Twelve spin-polarized electrons on Haldane's sphere at 2l = 16 with Coulomb repulsion in the n = 1 level

N = 12 spin-polarized electrons share the 17 orbitals of one Landau level on a sphere, a finite shell with l = 8. That is one flux quantum below the value 2l = (5/3) N − 3 of the Read–Rezayi ν = 3/5 state. With n_m the number of pairs of angular momentum 2l − m (m odd), and Haldane's pseudopotentials V_m as coefficients,
H = 0.4909 n₁ + 0.3909 n₃ + 0.2974 n₅ + 0.2572 n₇ + 0.2345 n₉ + 0.2208 n₁₁ + 0.2127 n₁₃ + 0.2085 n₁₅.
These are the rounded values for 1/r (in units of e²/εℓ) in the n = 1 Landau level, with r the chord in magnetic lengths ℓ and radius √7. There is no neutralizing background. Bound the ground-state energy E.

Bounds are rounded outwards (lower ones down, upper ones up), and the certificate's constant down. Gaps come from the printed numbers.

The 8 numbers n_m ≥ 0 sum to 66. Spread evenly over the pair states they give 22.110, the mean energy of all 6,188 states. The occupations 11110000111111110 of the L_z orbitals give E ≤ 21.783. An unrestricted determinant (80 ms) gives E ≤ 21.726. The best vector in 252 occupation states (30 ms) gives E ≤ 21.653. Gaps to the best upper bound are given as shares of the 0.457 gained below that mean.

Minimizing ⟨H⟩ over mean n_m, under conditions that every state obeys, bounds E from below. The rank-k density multipole has the square G_k = 12 + 2 Σ R_k(m) n_m ≥ 0, where the 6j symbol in R_k(m) = 17(−1)^m{8 8 16−m; 8 8 k} makes it a polynomial in x = (16 − m)(17 − m)/144 − 1: R₁ = x, R₂ = (144 x² + x − 48)/95. The five holes form h_m = n_m − (7/17) w_m ≥ 0 pairs in a channel of w_m states, so n₁ ≥ 217/17, n₃ ≥ 189/17, n₅ ≥ 161/17 and so on.
With G₁ alone, the minimum 19.559 has n₅ = 450/7 and n₇ = 12/7, where R₁ ≈ −0.083, −0.375 and G₁ = 0. Dually, with rounded multipliers, every V_m ≥ 0.3088 + 0.1378 R₁, and Σ R_k n_m ≥ −6, so E ≥ 66·0.3088 − 6·0.1378 ≥ 19.554.
With G₁ and G₂ alone, the minimum 21.228 has n₁ ≈ 13.79, n₅ ≈ 40.21 and n₁₅ ≈ 12.01, where R₂ ≈ 0.175, −0.496, 0.958 and G₁ = G₂ = 0. Dually, again with rounded multipliers, every V_m ≥ 0.3456 + 0.2010 R₁ + 0.0637 R₂, so E ≥ 66·0.3456 − 6·0.2647 ≥ 21.221.
With G₁, …, G₃ alone, the minimum 21.276 has n₁ ≈ 14.97, n₅ ≈ 32.44, n₇ = 636/77 and n₁₅ ≈ 10.33, where R₃ ≈ −0.246, 0.110, 0.434, −0.917 and G₁ = G₂ = G₃ = 0.
With G₁, …, G₅ alone, the minimum 21.313 has n₁ ≈ 15.23, n₅ ≈ 34.85, n₁₁ ≈ 10.81 and n₁₃ ≈ 5.11, where R₅ ≈ −0.456, −0.101, 0.431, −0.039 and G₁ = G₂ = G₅ = 0.
Each row gives the bound, and the multipole that its minimum violates most, both from unrounded n_m.
conditions | E ≥ | gap | worst multipole | time
G_k, k ≤ 1 | 19.559 | 458% | G₂ = −53 | <1 ms
G_k, k ≤ 2 | 21.228 | 93% | G₅ = −28 | <1 ms
G_k, k ≤ 3 | 21.276 | 82% | G₅ = −30 | <1 ms
G_k, k ≤ 4 | 21.276 | 82% | G₅ = −30 | <1 ms
G_k, k ≤ 5 | 21.313 | 74% | G₆ = −31 | <1 ms
G_k, k ≤ 6 | 21.481 | 38% | G₁₀ = −13 | 1 ms
G_k, k ≤ 8 | 21.514 | 30% | G₁₀ = −11 | 2 ms
G_k, k ≤ 10 | 21.518 | 30% | G₁₁ = −5.5 | 2 ms
G_k, k ≤ 12 | 21.522 | 29% | G₁₄ = −1.9 | 2 ms
G_k, k ≤ 16 | 21.527 | 28% | all ≥ 0 | 2 ms
all G_k, holes | 21.561 | 20% | all ≥ 0 | 3 ms
Onsager's choice, subtracting the potential's own multipole expansion, gives 20.819 (gap 182%).

A rounded certificate for the full linear program subtracts
0.09933 G₁ + 0.02986 G₂ + 0.0001 G₆ + 0.00649 G₁₁ + 0.0152 h₃ + 0.00393 h₉ + 0.00529 h₁₁
from H, leaving the constant −1.41214 and pair energies ≥ 0.34808. So E ≥ 66·0.34808 − 1.41214 ≥ 21.561. The best trial state's excess of 0.092 over that sits, by unrounded values, in G₂ (33%), h₃ (32%), G₁₁ (17%), G₁ (9%), h₉ (4%) and h₁₁ (4%), with the other 1% in smaller terms.

For cubic O, O†O + OO† has no three-body part, so it constrains the n_m too. Its positivity for O = a†a†a† (T1: 19 blocks up to 3×3, 20 ms) leaves the bound as it is. Adding O = a†a†a (T2: 23 blocks up to 8×8, 50 ms) gives 21.606 (gap 10%). In all, 21.606 ≤ E ≤ 21.653, with the lower bound from the run with T2, whose own certificate isn't printed.

The mean n_m at each optimum, and the structure factor from all the unrounded n_m (uncertified):
m | x | spread evenly | linear program | + T1, T2 | best trial
1 | 0.67 | 15.04 | 12.77 | 13.44 | 12.78
3 | 0.26 | 13.10 | 11.12 | 11.12 | 13.02
5 | −0.08 | 11.16 | 17.23 | 14.20 | 13.29
7 | −0.38 | 9.22 | 8.22 | 10.02 | 9.51
9 | −0.61 | 7.28 | 6.18 | 7.39 | 7.11
11 | −0.79 | 5.34 | 4.53 | 5.30 | 5.22
13 | −0.92 | 3.40 | 4.37 | 3.24 | 3.48
15 | −0.99 | 1.46 | 1.58 | 1.28 | 1.59
G_k/12 for k = 1, …, 12, linear program: 0, 0, 0.40, 1.02, 0.21, 0, 0.54, 0.73, 0.62, 0.04, 0, 0.14.
+ T1, T2: 0.00, 0.06, 0.66, 0.55, 0.24, 0.19, 0.46, 0.58, 0.47, 0.29, 0.18, 0.18.
Best trial: 0.01, 0.08, 0.43, 0.66, 0.40, 0.35, 0.41, 0.45, 0.36, 0.25, 0.20, 0.22.

Adding ⟨H⟩ ≤ 21.653 and extremizing each quantity proves that every ground state has 12.76 ≤ ⟨n₁⟩ ≤ 14.05, 11.11 ≤ ⟨n₃⟩ ≤ 13.54, 2.88 ≤ ⟨G₄⟩ ≤ 12.05 and G₁ ≤ 0.474. As L(L + 1) = 72 G₁, its angular momentum is L ≤ 5, out of a possible 30.